Order of two Bloch levels at X in a tetragonal lattice with space group P4₂cm

A particle in the infinite continuum has H = −∇² + V, with

V = 0.2 C₁ + 0.6 C₂ − 0.2 C₃
C₁ = cos x + cos y
C₂ = sin x sin y sin z
C₃ = cos x sin 2z + cos y sin 2z

The coordinates are the phases bᵢ·r of the cell's reciprocal basis, so ∇² = ∂x² + ∂y² + 1.5∂z², with energies in units of ħ²b₁²/2m. Reciprocal vectors G = (h, j, l) have integer entries, and |G|² = h² + j² + 1.5l².

At Bloch vector k = (1/2, 0, 0), sector A is even under (x, y, z) → (−x, y, z + π) and (x, −y, z + π). Sector B is odd under (−x, y, z + π) and (−x, −y, z). Bound their lowest levels, E_A and E_B, and Δ = E_B − E_A.

Bounds are rounded outwards (lower ones down, upper ones up), and each term in a sum's upper bound is rounded up. Percentages, and bounds on Δ for this V, come from the printed numbers.

Term by term V ≥ −(0.2×2 + 0.6×1 + 0.2×2) = −1.4, and subdividing the cell proves V ≥ v = −0.803.

Sector A has symmetrized waves of kinetic energy 0.25, 1.25, 2.25, …, of which eight are needed.

function | kinetic energy t | mean square
f₁ = cos(x/2) | 0.25 | 1/2
f₂ = cos(x/2) cos y | 1.25 | 1/4
f₃ = cos(3x/2) | 2.25 | 1/2
f₄ = sin(x/2) sin y sin z | 2.75 | 1/8
f₅ = sin(3x/2) sin y sin z | 4.75 | 1/8
f₆ = cos(x/2) sin 2z | 6.25 | 1/4
f₇ = cos(x/2) cos y sin 2z | 7.25 | 1/8
f₈ = cos(3x/2) sin 2z | 8.25 | 1/4

C₁f₁ = (1/2) f₁ + f₂ + (1/2) f₃
C₂f₁ = (1/2) f₄ + (1/2) f₅
C₃f₁ = (1/2) f₆ + f₇ + (1/2) f₈
Vf₁ = 0.1 f₁ + 0.2 f₂ + 0.1 f₃ + 0.3 f₄ + 0.3 f₅ − 0.1 f₆ − 0.2 f₇ − 0.1 f₈

So f₁ has energy θ = 0.25 + 0.1 = 0.35, and squared couplings (after normalization) w₂ = 0.2²/2 = 0.02, w₃ = 0.1² = 0.01, w₄ = 0.3²/4 = 0.0225, w₅ = 0.3²/4 = 0.0225, w₆ = 0.1²/2 = 0.005, w₇ = 0.2²/4 = 0.01 and w₈ = 0.1²/2 = 0.005. Orthogonal to f₁, H ≥ t + v ≥ 1.25 − 0.803 = 0.447. By the Schur complement, any E below 0.447 with Σ w/(t + v − E) ≤ θ − E is a lower bound. At E = 0.22 the sum is 0.02/0.227 + 0.01/1.227 + 0.0225/1.727 + 0.0225/3.727 + 0.005/5.227 + 0.01/6.227 + 0.005/7.227 ≤ 0.089 + 0.009 + 0.014 + 0.007 + 0.001 + 0.002 + 0.001 = 0.123, and θ − E = 0.13, so E_A ≥ 0.22. Temple's inequality, with variance Σw = 0.095 and the second level at least 0.447, gives 0.35 − 0.095/0.097 ≥ −0.63. V averages 0.1 in f₂, so f₁ + u f₂ has energy (0.35 + 0.2 u + 0.675 u²)/(1 + 0.5 u²), and u = −0.2 gives E_A ≤ 0.34.

Sector B starts at t = 0.25, 1.25, 2.25, …, of which eight are needed.

function | t | mean square
g₁ = sin(x/2) | 0.25 | 1/2
g₂ = sin(x/2) cos y | 1.25 | 1/4
g₃ = sin(3x/2) | 2.25 | 1/2
g₄ = cos(x/2) sin y sin z | 2.75 | 1/8
g₅ = cos(3x/2) sin y sin z | 4.75 | 1/8
g₆ = sin(x/2) sin 2z | 6.25 | 1/4
g₇ = sin(x/2) cos y sin 2z | 7.25 | 1/8
g₈ = sin(3x/2) sin 2z | 8.25 | 1/4

C₁g₁ = −(1/2) g₁ + g₂ + (1/2) g₃
C₂g₁ = (1/2) g₄ − (1/2) g₅
C₃g₁ = −(1/2) g₆ + g₇ + (1/2) g₈
Vg₁ = −0.1 g₁ + 0.2 g₂ + 0.1 g₃ + 0.3 g₄ − 0.3 g₅ + 0.1 g₆ − 0.2 g₇ − 0.1 g₈

Here θ = 0.25 − 0.1 = 0.15, and w₂ = 0.2²/2 = 0.02, w₃ = 0.1² = 0.01, w₄ = 0.3²/4 = 0.0225, w₅ = 0.3²/4 = 0.0225, w₆ = 0.1²/2 = 0.005, w₇ = 0.2²/4 = 0.01 and w₈ = 0.1²/2 = 0.005. E must stay below 1.25 − 0.803 = 0.447. At E = 0.068 the sum is 0.02/0.379 + 0.01/1.379 + 0.0225/1.879 + 0.0225/3.879 + 0.005/5.379 + 0.01/6.379 + 0.005/7.379 ≤ 0.0528 + 0.0073 + 0.0120 + 0.0059 + 0.0010 + 0.0016 + 0.0007 = 0.0813, and θ − E = 0.082, so E_B ≥ 0.068. Temple's inequality, with variance Σw = 0.095, gives 0.15 − 0.095/0.297 ≥ −0.170. V averages −0.1 in g₂, so g₁ + u g₂ has energy (0.15 + 0.2 u + 0.575 u²)/(1 + 0.5 u²), and u = −0.2 gives E_B ≤ 0.131.

So far −0.272 ≤ Δ ≤ −0.089, which already puts B lower. Now let P project on a sector's n functions of least kinetic energy, listed above or not. Ritz's upper bound ignores the rest. Schur's lower bound keeps the couplings to them, but lowers V to −0.803 among them. Aronszajn's lowers W = V + 0.803 ≥ 0 to WP(PWP)⁻¹PW, and also bounds the second level, which Temple's inequality needs.

sector | n | Ritz (upper) | Schur | Aronszajn | Temple | (upper − best lower)/splitting | time
A | 1 | 0.35 | 0.22 | 0.23 | −0.14 | 60% | 5 ms
A | 3 | 0.326 | 0.301 | 0.302 | 0.263 | 12% | 4 ms
A | 7 | 0.3147 | 0.3063 | 0.3064 | 0.2788 | 4.2% | 5 ms
A | 18 | 0.30846 | 0.30763 | 0.30764 | 0.30279 | 0.41% | 6 ms
A | 40 | 0.3077178 | 0.3077137 | 0.3077137 | 0.3076541 | 0.0021% | 9 ms
B | 1 | 0.150 | 0.068 | 0.076 | −0.108 | 37% | 4 ms
B | 3 | 0.126 | 0.104 | 0.105 | 0.059 | 11% | 4 ms
B | 7 | 0.1183 | 0.1080 | 0.1082 | 0.0709 | 5.1% | 5 ms
B | 18 | 0.11012 | 0.10928 | 0.10929 | 0.10420 | 0.42% | 6 ms
B | 40 | 0.1093670 | 0.1093630 | 0.1093630 | 0.1093009 | 0.0020% | 11 ms

Hence −0.1983548 ≤ Δ ≤ −0.1983467, and B is lower. The table's percentages take the splitting as 0.19835075. Among all the levels at this k (uncertified), E_A is band 2 and E_B is band 1.

First-order perturbation theory gives Δ = −0.2. Second order gives 0.35 − 0.02/1 − 0.01/2 − 0.0225/2.5 − 0.0225/4.5 − 0.005/6 − 0.01/7 − 0.005/8 ≈ 0.30811 for A, which is provably too high, by about 0.20% of |Δ|. For B it gives 0.15 − 0.02/1 − 0.01/2 − 0.0225/2.5 − 0.0225/4.5 − 0.005/6 − 0.01/7 − 0.005/8 ≈ 0.10811, which is provably too low, by about 0.63% of |Δ|.

By Hellmann–Feynman, ⟨C⟩ is a level's slope in that term's amplitude. The means in the converged states are uncertified, and the last column is proved.

term | mean in f₁ | in state A | in g₁ | in state B | Δ without the term
C₁ | 1/2 | 0.25 | −1/2 | −0.74 | [−0.000001, 0.000001]
C₂ | 0 | −0.05 | 0 | −0.04 | [−0.201, −0.200]
C₃ | 0 | 0.02 | 0 | 0.04 | [−0.197, −0.196]